Local energies of the spin-½ compass bond-alternating chain with a staggered field along z

Each cell n ∈ ℤ has spins aₙ and bₙ of length ½ (ħ = 1), and

H = Σₙ [aˣₙbˣₙ + 0.25 (bᶻₙaᶻₙ₊₁ + aᶻₙ) − 0.25 bᶻₙ].

Bound the ground-state energy per cell, e, by Barta's inequality with Jastrow functions.

Bounds are rounded outwards (lower ones down, upper ones and ⟨H⟩ up), but a fraction's decimal after ≈ is rounded to the nearest. Gaps come from the printed bounds.

Turning every aₙ by π about z leaves no positive off-diagonal element. The ground state is then nonnegative, so for any ψ > 0, e is an average of the local energy Hψ/ψ per cell over configurations, and at least its minimum. A pattern lists the sites in the order a₁, b₁, a₂, … and repeats.

For ψ = 1 the local energy is −0.1875 on ↑↑, −0.0625 on ↑↓, −0.5625 on ↓↑, −0.125 on ↑↑↑↓, −0.4375 on ↑↑↓↑↓↑ and −19/48 on ↑↑↓↑↓↓, and a search of all patterns finds nothing lower than −0.5625.

For ψ = Πₙ u^(aᶻₙ) v^(bᶻₙ), lowering aᶻₙ and lowering bᶻₙ multiplies ψ by u⁻¹ v⁻¹; lowering aᶻₙ and raising bᶻₙ, by u⁻¹ v.

pattern | local energy | at u = 2/3, v = 3/2
↑↑ | 0.0625 − 0.25u⁻¹v⁻¹ | −0.1875
↑↓ | 0.1875 − 0.25u⁻¹v | −0.3750
↓↑ | −0.3125 − 0.25uv⁻¹ | −0.4236
↓↓ | 0.0625 − 0.25uv | −0.1875
↑↑↓↑↓↓ | −7/48 − (1/12)(u⁻¹v⁻¹ + uv⁻¹ + uv) | −0.3495

Each piece of the local energy depends on at most two consecutive spins, so a configuration is a path through overlapping words, and the lowest is a cycle. The table shows a few, including the lowest from a search of them all, the pattern ↓↑, so e ≥ −61/144 ≈ −0.4236.

For ψ = Πₙ u^(aᶻₙ) v^(bᶻₙ) w^(2 bᶻₙaᶻₙ₊₁), lowering aᶻₙ and lowering bᶻₙ multiplies ψ by u⁻¹ v⁻¹ w^(−2bᶻₙ₋₁ − 2aᶻₙ₊₁); lowering aᶻₙ and raising bᶻₙ, by u⁻¹ v w^(−2bᶻₙ₋₁ + 2aᶻₙ₊₁).

pattern | local energy | at u = 5/8, v = 8/5, w = 9/10
↑↑ | 0.0625 − 0.25u⁻¹v⁻¹w⁻² | −0.2461
↑↓ | 0.1875 − 0.25u⁻¹vw² | −0.3309
↓↑ | −0.3125 − 0.25uv⁻¹w² | −0.3916
↓↓ | 0.0625 − 0.25uvw⁻² | −0.2461
↑↓↓↑ | 0.0625 − 0.125(u⁻¹vw⁻² + uv⁻¹w⁻²) | −0.39284
↑↓↓↑↓↑ | −0.0625 − (1/12)u⁻¹vw⁻² − (1/6)uv⁻¹ | −0.3910

With words of four spins, the search finds no cycle below the pattern ↑↓↓↑, so e ≥ −0.3929.

A matrix-product state of bond dimension 4 gives e ≤ −0.390415. Each row below optimizes one factor for every product of z components of its type. Distances count places in the order above. The factors printed above were simplified, so a row of the same type can do better. A gap is the distance to −0.390415 as a fraction of |e| ≈ 0.390415.

products | factors | e ≥ | gap | some lowest patterns | ⟨H⟩ in ψ | time
one site | 2 | −0.417 | 6.8% | ↑↓, ↓↑ | −0.321 | 0.01 s
pairs, distance ≤ 1 | 4 | −0.39078 | 0.093% | ↑↓, ↓↑, ↑↓↓↑ | −0.329 | 0.01 s
pairs, distance ≤ 2 | 6 | −0.39078 | 0.093% | ↑↓, ↓↑, ↑↓↓↑ | −0.328 | 0.01 s
pairs, distance ≤ 3 | 8 | −0.39058 | 0.042% | ↑↓, ↓↑, ↑↓↓↑↓↑ | −0.328 | 0.02 s
pairs, distance ≤ 4 | 10 | −0.39058 | 0.042% | ↑↓, ↓↑, ↑↓↓↑↓↑ | −0.328 | 0.02 s
pairs, distance ≤ 5 | 12 | −0.39056 | 0.037% | ↑↓, ↓↑, ↑↓↑↓↓↑↓↑ | −0.328 | 0.1 s
pairs, distance ≤ 6 | 14 | −0.39056 | 0.037% | ↑↓, ↓↑, ↑↓↑↓↓↑↓↑ | not computed | 0.4 s
degree ≤ 4, distance ≤ 2 | 8 | −0.39078 | 0.093% | ↑↓, ↓↑, ↑↓↓↑ | −0.323 | 0.02 s
degree ≤ 4, distance ≤ 3 | 16 | −0.390426 | 0.0028% | ↑↓, ↓↑, ↑↑↓↑↓↓ | −0.316 | 0.06 s

So local energies and that state give −0.390426 ≤ e ≤ −0.390415. The lower bound comes from the optimized factors of the row “degree ≤ 4, distance ≤ 3”, by a separate certificate that is not printed. For comparison, locally translation-invariant density matrices on eight spins give e ≥ −0.390416 (0.8 s). Altogether, with those density matrices, −0.390416 ≤ e ≤ −0.390415.